Superlattice of three kinds of layer, with ε₁, ε₂, ε₃, ε₄, ε₅, ε₆ and ε₇

An infinite stack has layers of kinds A, B and C. A bracket is 1 if the layers that end at i match it, forwards or backwards, and 0 otherwise, where a dot matches any layer. The energy is the sum over i of w = ε₁[B] + ε₂[AB] + ε₃[AC] + ε₄[BC] + ε₅[A.C] + ε₆[B.C] + ε₇[BAC]. Bound the least energy per layer, E₀, over all sequences, for (ε₁, ε₂, ε₃, ε₄, ε₅, ε₆, ε₇) = (6, −5, 2, 2, 4, −3, −3), (2, 1, 1, 1, −1, −2, 1) and (−1, 1, 1, −2, −1, −2, 2).

A sequence is a walk v → v′ on 9 states, the last two symbols, and w(x) is the cost of appending x. For any function u, u(v′) − u(v) telescopes, so E₀ ≥ min [w + u(v′) − u(v)] over all steps. Any cycle's mean cost is an upper bound, and the best u reaches the minimum mean cycle.

For (6, −5, 2, 2, 4, −3, −3), no step is cheaper than appending A to AB, so E₀ ≥ −5. Let fₖ(v) = min [w + fₖ₋₁(v′)], with f₀ = 0, be the least cost of k steps from v.

v | w(A) | w(B) | w(C) | f₁ | f₂ | f₃ | f₄
AA | 0 | 1 | 6 | 0 | −4 | −8 | −8
AB | −5 | 6 | 6 | −5 | −9 | −9 | −13
AC | 2 | 8 | 4 | 2 | −3 | −8 | −12
BA | 0 | 1 | −4 | −4 | −4 | −8 | −12
BB | −5 | 6 | −1 | −5 | −9 | −9 | −13
BC | 2 | 8 | −3 | −3 | −3 | −8 | −12
CA | 4 | −5 | 2 | −5 | −10 | −14 | −14
CB | −1 | 3 | 2 | −1 | −5 | −6 | −9
CC | 6 | 5 | 0 | 0 | 0 | −4 | −8

Cutting the walk into free pieces of k steps gives E₀ ≥ min fₖ/k = −5, −5, −14/3, −7/2. Karp's algorithm finds the cycle (ABAC), which gives E₀ ≤ −3, leaving gaps of 22%, 22%, 19%, 5.6%. Gaps are relative to the full range of the energy per layer, from the minimum to the maximum mean cycle, 9. Take u = min [fₖ + 3k] over k = 0 to 4. Then no excess Δ = w + u(v′) − u(v) + 3 is negative:

v | u | Δ(A) | Δ(B) | Δ(C)
AA | 0 | 3 | 1 | 9
AB | −3 | 0 | 9 | 12
AC | 0 | 0 | 11 | 7
BA | −1 | 4 | 2 | 0
BB | −3 | 0 | 9 | 5
BC | 0 | 0 | 11 | 0
CA | −5 | 12 | 0 | 10
CB | 0 | 1 | 3 | 5
CC | 0 | 4 | 8 | 3

Δ vanishes along AC → CA → AB → BA → AC, which repeats (ABAC), so E₀ = (ε₁ + 2ε₂ + 2ε₃ + 2ε₆ + 2ε₇)/4 = −3. No other cycle ties. A cheapest fault, …(ABAC) ABABAC (ABAC)…, pays 2 on BA → AB. Now vary ε₄ alone. As E₀ is concave, certificates at the crossings and limits (not shown) prove the whole table.

a ground state | E₀ | range
(BC) | 3 + ε₄ | ε₄ ≤ −9
(BCC) | 2ε₄/3 | −9 ≤ ε₄ ≤ −9/2
(ABAC) | −3 | ε₄ ≥ −9/2

For (2, 1, 1, 1, −1, −2, 1), no step is cheaper than appending C to BC, so E₀ ≥ −2.

v | w(A) | w(B) | w(C) | f₁ | f₂ | f₃ | f₄
AA | 0 | 3 | 0 | 0 | −1 | −1 | −2
AB | 1 | 2 | 0 | 0 | −2 | −2 | −3
AC | 1 | 3 | −1 | −1 | −1 | −2 | −2
BA | 0 | 3 | 0 | 0 | −1 | −1 | −2
BB | 1 | 2 | −1 | −1 | −3 | −3 | −4
BC | 1 | 3 | −2 | −2 | −2 | −3 | −3
CA | −1 | 2 | 1 | −1 | −1 | −2 | −2
CB | 0 | 0 | 1 | 0 | −1 | −3 | −3
CC | 0 | 1 | 0 | 0 | −1 | −1 | −2

So E₀ ≥ min fₖ/k = −2, −3/2, −1, −1. Karp's algorithm finds the cycle (AACC), which gives E₀ ≤ −1/2, leaving gaps of 60%, 40%, 20%, 20%. Gaps are relative to the full range, 5/2. Take u = min [fₖ + (1/2)k] over k = 0 to 4. Then no excess Δ = w + u(v′) − u(v) + 1/2 is negative:

v | u | Δ(A) | Δ(B) | Δ(C)
AA | 0 | 1/2 | 5/2 | 0
AB | −1 | 5/2 | 3/2 | 0
AC | −1/2 | 3/2 | 5/2 | 0
BA | 0 | 1/2 | 5/2 | 0
BB | −2 | 7/2 | 5/2 | 0
BC | −3/2 | 5/2 | 7/2 | 0
CA | −1/2 | 0 | 2 | 3/2
CB | −3/2 | 2 | 0 | 3/2
CC | 0 | 0 | 0 | 1/2

Δ vanishes along CC → CA → AA → AC → CC, which repeats (AACC), so E₀ = (ε₃ + 2ε₅)/2 = −1/2. Other cycles, such as (BBCC), have no excess either. In all, 8 steps on 7 states lie on such cycles. The largest eigenvalue of their adjacency matrix is the root 1.1892 of x⁴ − 2, whose logarithm, 0.173, is the residual entropy per layer. Now vary ε₇ alone.

a ground state | E₀ | range
(ABAC) | (1 + ε₇)/2 | ε₇ ≤ −5
(ABACC) | 2ε₇/5 | −5 ≤ ε₇ ≤ −5/3
(ABCC) | (ε₇ − 1)/4 | −5/3 ≤ ε₇ ≤ −1
(AACC) | −1/2 | ε₇ ≥ −1

For (−1, 1, 1, −2, −1, −2, 2), no step is cheaper than appending B to CC, so E₀ ≥ −1 − 2 − 2 = −5.

v | w(A) | w(B) | w(C) | f₁ | f₂ | f₃ | f₄
AA | 0 | 0 | 0 | 0 | −3 | −6 | −10
AB | 1 | −1 | −3 | −3 | −6 | −10 | −13
AC | 1 | −3 | −1 | −3 | −6 | −10 | −13
BA | 0 | 0 | 1 | 0 | −3 | −6 | −10
BB | 1 | −1 | −4 | −4 | −7 | −11 | −14
BC | 1 | −3 | −2 | −3 | −7 | −10 | −14
CA | −1 | 0 | 1 | −1 | −3 | −6 | −10
CB | 0 | −3 | −2 | −3 | −7 | −10 | −14
CC | 0 | −5 | 0 | −5 | −8 | −12 | −15

So E₀ ≥ min fₖ/k = −5, −4, −4, −15/4. Karp's algorithm finds the cycle (BBCC), which gives E₀ ≤ −7/2, leaving gaps of 33%, 11%, 11%, 5.6%. Gaps are relative to the full range, 9/2. Take u = min [fₖ + (7/2)k] over k = 0 to 4. Then no excess Δ = w + u(v′) − u(v) + 7/2 is negative:

v | u | Δ(A) | Δ(B) | Δ(C)
AA | 0 | 7/2 | 7/2 | 7/2
AB | 0 | 9/2 | 2 | 1/2
AC | 0 | 9/2 | 1/2 | 1
BA | 0 | 7/2 | 7/2 | 9/2
BB | −1/2 | 5 | 5/2 | 0
BC | 0 | 9/2 | 1/2 | 0
CA | 0 | 5/2 | 7/2 | 9/2
CB | 0 | 7/2 | 0 | 3/2
CC | −3/2 | 5 | 0 | 7/2

Δ vanishes along CC → CB → BB → BC → CC, which repeats (BBCC), so E₀ = (ε₁ + ε₄ + 2ε₆)/2 = −7/2. No other cycle ties. A cheapest fault, …(BBCC) BBCBBCC (BBCC)…, pays 1/2 on BC → CB. Now vary ε₄ alone.

a ground state | E₀ | range
(BC) | (2ε₄ − 1)/2 | ε₄ ≤ −9/2
(BBC) | (2ε₄ − 6)/3 | −9/2 ≤ ε₄ ≤ −3
(BBCC) | (ε₄ − 5)/2 | −3 ≤ ε₄ ≤ 3
(B) | −1 | ε₄ ≥ 3